Three electrons on a sphere

Three electrons move on a continuous sphere of radius R = 1 bohr. In units of R and ħ²/mR², and with angular momenta l, H = Σ½lᵢ² + ΣV over three pairs, with V = 1/r along the chord r. E is the lowest level of symmetry ²Sᵉ.

Bounds are rounded outwards (lower ones down, upper ones up). Gaps come from the printed numbers.

Shells l = 0, 1, 2, 3, … have energies 0, 1, 3, 6, … This symmetry first occurs in the configuration sp², and has 1, 1, 1, 2, 1, 1, 1, … multiplets at kinetic energies 2, 5, 6, 10, 12, 15, 16, … So r ≤ 2 gives E ≥ 2 + 3 × 0.5 = 3.5.

In Legendre polynomials 1/r = ΣPₖ and r = 4/3 − (4/5)P₁ − (4/21)P₂ − … By exchange symmetry and angular momentum J, that state and the first of some other symmetries have these numbers of pairs.
pair | J | ⟨1/r⟩ = ⟨P₀⟩ + ⟨P₁⟩ + … | ⟨r⟩ | ²Sᵉ | ⁴Pᵉ | ²Pᵉ | ²Dᵉ
sp, antisymmetric | 1 | 1 − 1/3 = 2/3 | 8/5 | 3/2 | 2 | 1/2 | 3/2
sp, symmetric | 1 | 1 + 1/3 = 4/3 | 16/15 | 1/2 | 0 | 3/2 | 1/2
p², antisymmetric | 1 | 1 + 0 − 1/5 = 4/5 | 48/35 | 0 | 1 | 1 | 0
p², symmetric | 0 | 1 + 0 + 2/5 = 7/5 | 44/35 | 1 | 0 | 0 | 0
p², symmetric | 2 | 1 + 0 + 1/25 = 26/25 | 232/175 | 0 | 0 | 0 | 1
For ²Sᵉ, first order is 2 + 1 × (1.0000 + 0.6667 + 1.4000), so E ≤ 5.067. Bazley's V ≥ Π(ΠV⁻¹Π)⁻¹Π, with Π projecting on this configuration, puts 1/⟨r⟩ for ⟨1/r⟩, giving 2 + 1 × (0.9375 + 0.4688 + 0.7955) ≈ 4.202. The untouched levels start at 5, so E ≥ 4.201.

Projecting V + c on all products under a kinetic cut leaves the others above cut − 3c. For example 1/(V + 13.3) ≈ 0.0702 − 0.00413P₁ − 0.00359P₂ − 0.00317P₃ − … Against Rayleigh–Ritz there, relative to the Coulomb shift 2.82:
cut | multiplets | c | lower | upper | gap | time
10 | 3 | 1.7 | 4.673 | 4.898 | 8.0% | 40 ms
16 | 7 | 3.7 | 4.732 | 4.846 | 4.0% | 0.10 s
26 | 15 | 7 | 4.761 | 4.832 | 2.5% | 0.42 s
45 | 33 | 13.3 | 4.781 | 4.822 | 1.5% | 3.6 s
At the last cut c = 0 would give 4.739. Altogether 4.781 ≤ E ≤ 4.822. In the trial state's main configurations, the projected (and trial) state has weight 0.968 (0.962) in sp², 0.027 (0.031) in sd², 0.003 (0.003) in pdf and 0.002 (0.002) in sf², and its pairs average P₁ ≈ −0.159 (−0.161), P₂ ≈ 0.101 (0.097) and P₃ ≈ −0.043 (−0.046).

The same method encloses those other symmetries' lowest levels.
symmetry | first in | first order | lowest level | against E
⁴Pᵉ | sp² | 2 + 1 × (1.3333 + 0.8000) ≈ 4.133 | [4.10311, 4.10353] | 0.67747 to 0.71889 below
²Pᵉ | sp² | 2 + 1 × (0.3333 + 2.0000 + 0.8000) ≈ 5.133 | [4.807, 4.841] | order undecided
²Dᵉ | sp² | 2 + 1 × (1.0000 + 0.6667 + 1.0400) ≈ 4.707 | [4.429, 4.449] | 0.332 to 0.393 below